Bi¹⁷⁺ with a weaker or stronger exclusion principle

The bismuth ion Bi¹⁷⁺ has 66 electrons and a fixed nucleus, with H = Σᵢ(−½∇ᵢ² − 83/rᵢ) + W (continuum, nonrelativistic, atomic units), where W sums 1/rᵢⱼ over 2145 pairs. Suppose that the electrons were fermions with g spin states: g = 2 is the real case, and g = 66 has the same lowest energy as bosons. Bound the lowest energy E(g) for g = 1, 2, 3, 5, 12 and 66.

Bounds on energies and on their ratios are rounded outwards (lower ones down, upper ones up). Gaps and percentages come from the printed numbers.

Without W, shell n holds gn² particles at −3444.5/n²:

g | shell populations | Σ 1/(2n²) | E(g) ≥
1 | 1, 4, 9, 16, 25, 11 | 191/72 | −18275
2 | 2, 8, 18, 32, 6 | 103/25 | −28383
3 | 3, 12, 27, 24 | 21/4 | −36168
5 | 5, 20, 41 | 131/18 | −50137
12 | 12, 48, 6 | 37/3 | −84965
66 | 66 | 33 | −227337

Smearing the 66 electrons to Gaussians of width s lowers their repulsion, and their difference from a screening charge (charges q shaped like exp(−r²/a²)) has a positive Coulomb energy. Dropping that square gives Onsager's inequality W ≥ Σᵢu(rᵢ) − D, with u(r) = maxₛ[Σq erf(r/√(a² + s²))/r − 1/(√(2π)s)] and D = ΣΣqq′/√(π(a² + a′²)). That leaves independent electrons, whose lowest levels we add up. This holds for every g, with g(2l + 1) places in each level of −½∇² − 83/r + u.

For g = 1, (q, a) = (2.9, 0.036), (11.2, 0.12), (25.8, 0.35), (25.7, 0.81) gives D ≤ 4356.26 and, per electron, the lower bounds 1s −3168.97, 2s −625.08, 2p³ −616.43, 3s −195.54, 3p³ −190.32, 3d⁵ −180.01, 4s −70.79, 4p³ −67.85, 4d⁵ −62.10, 4f⁷ −53.90, 5s −28.37, 5p³ −26.80, 5d⁵ −23.76, 5f⁷ −19.47, 5g⁹ −14.12, 6s −13.55, 6p³ −12.79, 6d⁵ −11.35, 6f² −9.41, so E(1) ≥ −8890.46 − 4356.26 ≥ −13247. Hartree–Fock for 1s 2s 2p³ 3s 3p³ 3d⁵ 4s 4p³ 4d⁵ 4f⁷ 5s 5p³ 5d⁵ 5f⁷ 5g⁹ 6s 6p³ 6d⁵ 6f² gives E(1) ≤ −13087.

For g = 2, (q, a) = (2.5, 0.021), (9.2, 0.067), (20.1, 0.18), (33.3, 0.43) gives D ≤ 6948.58 (the unrounded sum of self-energies near 119, 504, 895, 1029 and cross terms near 370, 313, 218, 1086, 794, 1620) and, per electron, the lower bounds 1s² −3018.57, 2s² −526.74, 2p⁶ −509.68, 3s² −138.62, 3p⁶ −130.20, 3d¹⁰ −114.10, 4s² −42.73, 4p⁶ −38.90, 4d¹⁰ −31.68, 4f¹⁴ −21.74, 5s² −17.92, 5p⁴ −16.42, so E(2) ≥ −13389.68 − 6948.58 ≥ −20339. Hartree–Fock for [Kr] 4d¹⁰ 4f¹⁴ 5s² 5p⁴ gives E(2) ≤ −19997.

For g = 3, (q, a) = (2.3, 0.015), (8.9, 0.05), (25.2, 0.14), (29.4, 0.41) gives D ≤ 8863.09 and, per electron, the lower bounds 1s³ −2904.52, 2s³ −462.85, 2p⁹ −438.89, 3s³ −111.17, 3p⁹ −100.70, 3d¹⁵ −80.90, 4s³ −34.21, 4p⁹ −30.27, 4d¹² −23.28, so E(3) ≥ −17159.85 − 8863.09 ≥ −26023. Hartree–Fock for 1s³ 2s³ 2p⁹ 3s³ 3p⁹ 3d¹⁵ 4s³ 4p⁹ 4d¹² gives E(3) ≤ −25531.

For g = 5, (q, a) = (3.8, 0.014), (15.2, 0.052), (21.2, 0.15), (25.7, 0.25) gives D ≤ 12812.36 and, per electron, the lower bounds 1s⁵ −2715.25, 2s⁵ −367.35, 2p¹⁵ −332.53, 3s⁵ −70.78, 3p¹⁵ −58.84, 3d²¹ −37.64, so E(5) ≥ −22427.89 − 12812.36 ≥ −35241. Hartree–Fock for 1s⁵ 2s⁵ 2p¹⁵ 3s⁵ 3p¹⁵ 3d²¹ gives E(5) ≤ −34460.

For g = 12, (q, a) = (4.4, 0.01), (7.7, 0.022), (40.2, 0.075), (13.1, 0.2) gives D ≤ 23146.88 and, per electron, the lower bounds 1s¹² −2275.79, 2s¹² −202.08, 2p³⁶ −147.62, 3s⁶ −43.67, so E(12) ≥ −35310.78 − 23146.88 ≥ −58458. Hartree–Fock for 1s¹² 2s¹² 2p³⁶ 3s⁶ gives E(12) ≤ −56861.

For g = 66, (q, a) = (3.6, 0.0063), (18.9, 0.013), (29.8, 0.023), (13.6, 0.042) gives D ≤ 80836.47 (the unrounded sum of self-energies near 821, 10962, 15403, 1757 and cross terms near 5315, 5076, 1301, 24055, 6597, 9550) and, per electron, the lower bounds 1s⁶⁶ −858.71, so E(66) ≥ −56674.86 − 80836.47 ≥ −137512. Hartree–Fock for 1s⁶⁶ gives E(66) ≤ −131718. By hand, 66 copies of exp(−ζr) with ζ = 83 − 5 × 65/16 = 62.6875 give −66ζ²/2 ≤ −129680.

Each gap, split by evaluating the steps in the determinant, against its exchange and self-interaction energy X (uncertified):

g | gap | gap/upper bound's size | smearing loss | dropped square | the rest | X | gap/X
1 | 160 | 1.2% | 59 | 100 | 1 | 279 | 0.57
2 | 342 | 1.7% | 148 | 191 | 3 | 353 | 0.97
3 | 492 | 1.9% | 219 | 269 | 4 | 402 | 1.2
5 | 781 | 2.3% | 346 | 428 | 7 | 485 | 1.6
12 | 1597 | 2.8% | 681 | 903 | 13 | 661 | 2.4
66 | 5794 | 4.4% | 2238 | 3508 | 48 | 1226 | 4.7

Thomas–Fermi theory would make E proportional to g^(2/3), which ratios of the bounds can test.

g | (g/2)^(2/3) | E(g)/E(2), certified | that scaling is
1 | 0.630 | 0.643 to 0.663 | too small
3 | 1.310 | 1.255 to 1.302 | too large
5 | 1.842 | 1.694 to 1.763 | too large
12 | 3.302 | 2.795 to 2.924 | too large
66 | 10.288 | 6.476 to 6.877 | too large

So the exclusion principle costs Bi¹⁷⁺ between 111379 and 117515 hartree.